A lower bound worked in full for propadienone (H₂CCCO) with C3–O at 1.4 Å, (4e, 4o)

The model geometry is planar Cs, with these bond lengths in Å: C1–C2 1.31; C2–C3 1.27; C3–O 1.17; C1–H1 1.08; C1–H2 1.08. Angles: C3–C2–C1 160°, O–C3–C2 169°, H1–C1–C2 121°, H2–C1–C2 123°. Dihedrals: O–C3–C2–C1 180°, C3–C2–C1–H1 180°. From there C3–O is set to 1.4 Å, the pieces moving rigidly. H is the Coulomb Hamiltonian of 4 electrons in the 4 natural orbitals of a ¹A′ CASSCF/def2-SVP solution, with 12 inner orbitals (11 a′, 1 a″) kept full.

Orbitals (Cs labels; main atomic weights):
1 (a′): σ(C3–O); O 2p 60%, C3 2p 24%
2 (a″): π(C3–O); O 2p 68%, C3 2p 29%
3 (a″): π*(C3–O); C3 2p 56%, O 2p 30%
4 (a′): σ*(C3–O); O 2p 33%, C3 2s 29%, C3 2p 23%

With E_pq = Σ_σ a†_pσ a_qσ, and leaving out the constant energy of the nuclei and inner orbitals, H = Σ h_pq E_pq + ½ Σ (pq|rs)(E_pq E_rs − δ_qr E_ps). The integrals below, rounded to whole millihartrees (mEh), define this finite model, whose lower bounds say nothing about the continuum. Those not related to them by permutation symmetry are zero.
h₁₁ = −2561, h₂₂ = −2124, h₃₃ = −1707, h₄₄ = −1786, h₁₄ = −231, h₂₃ = 346
(11|11) = 703, (22|22) = 558, (33|33) = 521, (44|44) = 751, (11|22) = 560, (11|33) = 531, (11|44) = 705, (22|33) = 513, (22|44) = 580, (33|44) = 569
(12|12) = 38, (13|13) = 25, (14|14) = 201, (23|23) = 181, (24|24) = 32, (34|34) = 47
(11|14) = 60, (11|23) = −92, (12|13) = 6, (12|24) = 2, (12|34) = −37, (13|24) = −24, (13|34) = −13, (14|22) = 89, (14|23) = −154, (14|33) = 32, (14|44) = 72, (22|23) = −138, (23|33) = −70, (23|44) = −98, (24|34) = 2

Enclose its lowest singlet energy E by a trial state and a certificate short enough to check.

Energy bounds are rounded outwards (lower ones down, upper ones up), and floors on eigenvalues and the certificate's constant are rounded down. Gaps come from the printed energies.

The determinant Φ with occupations |2200⟩ has E₀ = 2h₁₁ + 2h₂₂ + (11|11) + (22|22) + 4(11|22) − 2(12|12) = −5945. These orthogonal functions have its spin:
E₃₂E₄₁Φ, with squared norm 4 and coupling to Φ −2(13|24) + 4(14|23) = −568
E₃₂²Φ/2, with coupling to Φ (23|23) = 181, lies −2h₂₂ + 2h₃₃ − (22|22) + (33|33) − 4(11|22) + 4(11|33) + 2(12|12) − 2(13|13) = 707 above it
E₄₁²Φ/2, with coupling to Φ (14|14) = 201
E₃₁²E₄₂²Φ/4, with coupling to Φ 0
On Φ and these, H − E₀ has the lower triangle [0; −568, 6144; 181, −542, 707; 201, −542, 0, 1690; 0, −568, 201, 181, 2413]. The coefficients 1, 0.07, −0.19, −0.1, 0.04 give E ≤ −5945 − 97.7897/1.0673 ≤ −6036.62. Full CI, which is numerically exact, gives E ≤ −6041.750, so the correlation energy E₀ − E is 96.750 mEh.

On 4 electrons, H is a sum over pairs of K = (h + h′)/3 + v, where h and h′ act on the pair's two electrons and v is their repulsion. A singlet has on average 3 singlet and 3 triplet pairs. Each costs at least K's lowest eigenvalue for its spin (the D condition). The normalized pair 11 has 2×(−2561)/3 + 703 = −1004.3, and 12 has (−2561 − 2124)/3 + 560 ± 38. Here are K's blocks, as rounded lower triangles, each with a floor on its eigenvalues that was proved by exact elimination.
Singlet 11, 14, 22, 23, 33, 44: [−1004.3; −24.0, −543.0; 38.0, 2.8, −858.0; 8.5, −61.0, −32.1, −583.0; 25.0, −18.4, 181.0, 64.1, −617.0; 201.0, −7.1, 32.0, 2.8, 47.0, −439.7] ≥ −1073.7
Singlet 12, 13, 24, 34: [−963.7; 29.3, −866.7; 14.0, −191.0, −691.3; −178.0, −58.0, 19.3, −548.3] ≥ −1036.5
Triplet 12, 13, 24, 34: [−1039.7; 17.3, −916.7; −10.0, 117.0, −755.3; 130.0, 32.0, 15.3, −642.3] ≥ −1080.4
Triplet 14, 23: [−945.0; −13.0, −945.0] ≥ −958.0
So E ≥ −3×1073.7 − 3×1080.4 = −6462.3, a gap of 435% of the correlation energy.

Holes give the Q condition. The full shell has the Fock elements F₁₁ = −2561 + 703 + 2×560 − 38 + 2×531 − 25 + 2×705 − 201 = 1470, F₂₂ = −2124 + 558 + 2×560 − 38 + 2×513 − 181 + 2×580 − 32 = 1489, F₃₃ = −1707 + 521 + 2×531 − 25 + 2×513 − 181 + 2×569 − 47 = 1787, F₄₄ = −1786 + 751 + 2×705 − 201 + 2×580 − 32 + 2×569 − 47 = 2393, F₁₄ = 154 and F₂₃ = −250, and the energy tr(h + F) = −1039. Its 4 holes have −F for h and the same repulsion, and form 3 singlet and 3 triplet pairs.
Singlet 11, 14, 22, 23, 33, 44: [−277.0; 12.3, −381.7; 38.0, 2.8, −434.7; 8.5, −61.0, −77.3, −398.0; 25.0, −18.4, 181.0, 18.9, −670.3; 201.0, 29.2, 32.0, 2.8, 47.0, −844.3] ≥ −915.7
Singlet 12, 13, 24, 34: [−388.3; −2.7, −529.7; 39.7, −191.0, −682.0; −178.0, −32.3, −12.7, −777.3] ≥ −854.1
Triplet 12, 13, 24, 34: [−464.3; −14.7, −579.7; −35.7, 117.0, −746.0; 130.0, 6.3, −16.7, −871.3] ≥ −910.4
Triplet 14, 23: [−783.7; −13.0, −760.0] ≥ −789.5
So E ≥ −1039 − 3×915.7 − 3×910.4 = −6517.3, a gap of 492%.

Subtracting squares first does better. Let γ_pq = ⟨E_pq⟩ and Γ_pq,rs = Σ_στ ⟨a†_pσ a†_qτ a_sτ a_rσ⟩ = Γ_qp,sr = Γ_rs,pq in a real state, so that ⟨H⟩ = Σ h_pq γ_pq + ½ Σ (pr|qs) Γ_pq,rs. ‖B‖² is ⟨B†B⟩ summed over any spin components, P†_pq = a†_p↑a†_q↓ + a†_q↑a†_p↓ (one term if p = q), and T†_pq creates a normalized triplet pair.
s₁ = ‖E₂₃ − 0.7E₁₄ + 0.31E₃₂ − 0.23E₄₁‖² = 0.0529γ₁₁ + 0.0961γ₂₂ + γ₃₃ + 0.49γ₄₄ + 0.5429Γ₁₄,₄₁ + 1.0961Γ₂₃,₃₂ + 0.322Γ₁₁,₄₄ − 0.894Γ₁₂,₄₃ − 1.5426Γ₁₃,₄₂ + 0.62Γ₂₂,₃₃
s₂ = ‖T†₁₄‖² = 3 − 1.5γ₁₁ − 1.5γ₄₄ + 0.5Γ₁₄,₁₄ − 0.5Γ₁₄,₄₁
s₃ = ‖E₁₄ − 0.15E₃₂ + 0.12E₄₁ − 0.11E₃₃‖² = 0.0144γ₁₁ + 0.0225γ₂₂ + 0.0121γ₃₃ + γ₄₄ + 0.033γ₂₃ + 1.0144Γ₁₄,₄₁ + 0.0225Γ₂₃,₃₂ + 0.0121Γ₃₃,₃₃ + 0.24Γ₁₁,₄₄ − 0.3Γ₁₂,₄₃ − 0.036Γ₁₃,₄₂ − 0.2464Γ₁₃,₄₃ + 0.033Γ₂₃,₃₃
s₄ = ‖P†₂₂ − 0.35P†₂₃ + 0.18P†₃₃ + 0.02P†₁₄‖² = 1.2782 − 0.0004γ₁₁ − 1.1225γ₂₂ − 0.1549γ₃₃ − 0.0004γ₄₄ + 0.826γ₂₃ + 0.0004Γ₁₄,₁₄ + 0.0004Γ₁₄,₄₁ + 0.5Γ₂₂,₂₂ + 0.1225Γ₂₃,₂₃ + 0.1225Γ₂₃,₃₂ + 0.0162Γ₃₃,₃₃ + 0.04Γ₁₄,₂₂ − 0.014Γ₁₄,₂₃ − 0.014Γ₁₄,₃₂ + 0.0072Γ₁₄,₃₃ − 0.7Γ₂₂,₂₃ + 0.18Γ₂₂,₃₃ − 0.126Γ₂₃,₃₃
s₅ = ‖P†₁₂ + 0.5P†₁₃ − 0.15P†₃₄‖² = 2.545 − 1.25γ₁₁ − γ₂₂ − 0.2725γ₃₃ − 0.0225γ₄₄ + 0.15γ₁₄ − γ₂₃ + Γ₁₂,₁₂ + Γ₁₂,₂₁ + 0.25Γ₁₃,₁₃ + 0.25Γ₁₃,₃₁ + 0.0225Γ₃₄,₃₄ + 0.0225Γ₃₄,₄₃ + Γ₁₂,₁₃ + Γ₁₂,₃₁ − 0.3Γ₁₂,₃₄ − 0.3Γ₁₂,₄₃ − 0.15Γ₁₃,₃₄ − 0.15Γ₁₃,₄₃
s₆ = ‖P†₁₁ + 0.3P†₂₂ + 0.15P†₄₄ + 0.11P†₃₃‖² = 1.1246 − γ₁₁ − 0.09γ₂₂ − 0.0121γ₃₃ − 0.0225γ₄₄ + 0.5Γ₁₁,₁₁ + 0.045Γ₂₂,₂₂ + 0.00605Γ₃₃,₃₃ + 0.01125Γ₄₄,₄₄ + 0.3Γ₁₁,₂₂ + 0.11Γ₁₁,₃₃ + 0.15Γ₁₁,₄₄ + 0.033Γ₂₂,₃₃ + 0.045Γ₂₂,₄₄ + 0.0165Γ₃₃,₄₄
s₇ = ‖P†₁₃ − 0.49P†₁₂ + 0.05P†₃₄‖² = 2.4852 − 1.2401γ₁₁ − 0.2401γ₂₂ − 1.0025γ₃₃ − 0.0025γ₄₄ − 0.1γ₁₄ + 0.98γ₂₃ + 0.2401Γ₁₂,₁₂ + 0.2401Γ₁₂,₂₁ + Γ₁₃,₁₃ + Γ₁₃,₃₁ + 0.0025Γ₃₄,₃₄ + 0.0025Γ₃₄,₄₃ − 0.98Γ₁₂,₁₃ − 0.98Γ₁₂,₃₁ − 0.049Γ₁₂,₃₄ − 0.049Γ₁₂,₄₃ + 0.1Γ₁₃,₃₄ + 0.1Γ₁₃,₄₃
s₈ = ‖P†₁₁ − 0.24P†₁₄ + 0.13P†₄₄ + 0.05P†₂₃‖² = 1.1371 − 1.0576γ₁₁ − 0.0025γ₂₂ − 0.0025γ₃₃ − 0.0745γ₄₄ + 0.5424γ₁₄ + 0.5Γ₁₁,₁₁ + 0.0576Γ₁₄,₁₄ + 0.0576Γ₁₄,₄₁ + 0.0025Γ₂₃,₂₃ + 0.0025Γ₂₃,₃₂ + 0.00845Γ₄₄,₄₄ − 0.48Γ₁₁,₁₄ + 0.1Γ₁₁,₂₃ + 0.13Γ₁₁,₄₄ − 0.024Γ₁₄,₂₃ − 0.024Γ₁₄,₃₂ − 0.0624Γ₁₄,₄₄ + 0.013Γ₂₃,₄₄

In ⟨H⟩ − 189.3s₁ − 125s₂ − 274s₃ − 123s₄ − 59.8s₅ − 109s₆ − 51.8s₇ − 105s₈, these coefficients change:
constant: −3×125 − 1.2782×123 − 2.545×59.8 − 1.1246×109 − 2.4852×51.8 − 1.1371×105 ≥ −1055.12
γ₁₁: −2561 − 0.0529×189.3 + 1.5×125 − 0.0144×274 + 0.0004×123 + 1.25×59.8 + 109 + 1.2401×51.8 + 1.0576×105 ≈ −2028.38
γ₂₂: −2124 − 0.0961×189.3 − 0.0225×274 + 1.1225×123 + 59.8 + 0.09×109 + 0.2401×51.8 + 0.0025×105 ≈ −1927.98
γ₃₃: −1707 − 189.3 − 0.0121×274 + 0.1549×123 + 0.2725×59.8 + 0.0121×109 + 1.0025×51.8 + 0.0025×105 ≈ −1810.76
γ₄₄: −1786 − 0.49×189.3 + 1.5×125 − 274 + 0.0004×123 + 0.0225×59.8 + 0.0225×109 + 0.0025×51.8 + 0.0745×105 ≈ −1953.46
γ₁₄: −462 − 0.15×59.8 + 0.1×51.8 − 0.5424×105 ≈ −522.74
γ₂₃: 692 − 0.033×274 − 0.826×123 + 59.8 − 0.98×51.8 ≈ 590.4
Γ₁₁,₁₁: 351.5 − 0.5×109 − 0.5×105 = 244.5
Γ₁₂,₁₂: 560 − 59.8 − 0.2401×51.8 ≈ 487.76
Γ₁₂,₂₁: 38 − 59.8 − 0.2401×51.8 ≈ −34.24
Γ₁₃,₁₃: 531 − 0.25×59.8 − 51.8 = 464.25
Γ₁₃,₃₁: 25 − 0.25×59.8 − 51.8 = −41.75
Γ₁₄,₁₄: 705 − 0.5×125 − 0.0004×123 − 0.0576×105 ≈ 636.4
Γ₁₄,₄₁: 201 − 0.5429×189.3 + 0.5×125 − 1.0144×274 − 0.0004×123 − 0.0576×105 ≈ −123.31
Γ₂₂,₂₂: 279 − 0.5×123 − 0.045×109 ≈ 212.6
Γ₂₃,₂₃: 513 − 0.1225×123 − 0.0025×105 = 497.67
Γ₂₃,₃₂: 181 − 1.0961×189.3 − 0.0225×274 − 0.1225×123 − 0.0025×105 ≈ −47.99
Γ₃₃,₃₃: 260.5 − 0.0121×274 − 0.0162×123 − 0.00605×109 ≈ 254.53
Γ₃₄,₃₄: 569 − 0.0225×59.8 − 0.0025×51.8 ≈ 567.53
Γ₃₄,₄₃: 47 − 0.0225×59.8 − 0.0025×51.8 ≈ 45.53
Γ₄₄,₄₄: 375.5 − 0.01125×109 − 0.00845×105 ≈ 373.39
Γ₁₁,₁₄: 120 + 0.48×105 = 170.4
Γ₁₁,₂₂: 38 − 0.3×109 = 5.3
Γ₁₁,₂₃: 12 − 0.1×105 = 1.5
Γ₁₁,₃₃: 25 − 0.11×109 = 13.01
Γ₁₁,₄₄: 201 − 0.322×189.3 − 0.24×274 − 0.15×109 − 0.13×105 ≈ 44.29
Γ₁₂,₁₃: −184 − 59.8 + 0.98×51.8 ≈ −193.04
Γ₁₂,₃₁: 12 − 59.8 + 0.98×51.8 ≈ 2.96
Γ₁₂,₃₄: −48 + 0.3×59.8 + 0.049×51.8 ≈ −27.52
Γ₁₂,₄₃: −308 + 0.894×189.3 + 0.3×274 + 0.3×59.8 + 0.049×51.8 ≈ −36.09
Γ₁₃,₃₄: −26 + 0.15×59.8 − 0.1×51.8 = −22.21
Γ₁₃,₄₂: −308 + 1.5426×189.3 + 0.036×274 ≈ −6.12
Γ₁₃,₄₃: 64 + 0.2464×274 + 0.15×59.8 − 0.1×51.8 ≈ 135.3
Γ₁₄,₂₂: 4 − 0.04×123 = −0.92
Γ₁₄,₂₃: −74 + 0.014×123 + 0.024×105 ≈ −69.76
Γ₁₄,₃₂: −48 + 0.014×123 + 0.024×105 ≈ −43.76
Γ₁₄,₃₃: −26 − 0.0072×123 ≈ −26.89
Γ₁₄,₄₄: 144 + 0.0624×105 ≈ 150.55
Γ₂₂,₂₃: −276 + 0.7×123 = −189.9
Γ₂₂,₃₃: 181 − 0.62×189.3 − 0.18×123 − 0.033×109 ≈ 37.9
Γ₂₂,₄₄: 32 − 0.045×109 ≈ 27.1
Γ₂₃,₃₃: −140 − 0.033×274 + 0.126×123 ≈ −133.54
Γ₂₃,₄₄: 4 − 0.013×105 ≈ 2.64
Γ₃₃,₄₄: 47 − 0.0165×109 ≈ 45.2
Sharing each, unrounded, among its equal moments gives new integrals, and a new K.
Singlet 11, 14, 22, 23, 33, 44: [−863.25; −2.72, −814.19; 5.30, −0.65, −860.13; 1.06, −56.76, 4.88, −796.56; 13.01, −19.01, 37.90, 44.73, −698.11; 44.29, −16.76, 27.10, 1.86, 45.20, −555.53] ≥ −869.88
Singlet 12, 13, 24, 34: [−865.26; 3.36, −857.21; 3.88, −40.06, −681.81; −31.80, −30.58, 2.40, −641.69] ≥ −869.79
Triplet 12, 13, 24, 34: [−796.78; 0.40, −773.71; 0.12, −33.94, −745.81; 4.28, 8.37, −1.60, −732.74] ≥ −797.08
Triplet 14, 23: [−567.56; −13.00, −700.59] ≥ −701.85
So E ≥ −1055.12 − 3×869.88 − 3×797.08 = −6056.00, a gap of 15%, and with the short trial state −6056.00 ≤ E ≤ −6036.62.

What each square buys, with the weights optimized afresh each time:
square | E ≥ with those up to it | E ≥ with all but it
s₁ | −6322 | −6242
s₂ | −6214.9 | −6160.7
s₃ | −6191.3 | −6093.7
s₄ | −6177.8 | −6124.6
s₅ | −6135.3 | −6141.5
s₆ | −6084.7 | −6115.8
s₇ | −6070.7 | −6084.7
s₈ | −6055.7 | −6070.7

A semidefinite program over all squares of aa, a†a† and a†a (DQG) certifies −6045.00 (a gap of 3.4%, in 0.06 s). Adding T1 and T2′, the sums of two squares of cubic operators whose three-electron terms cancel, gives −6042.111 (a gap of 0.37%, in 0.2 s).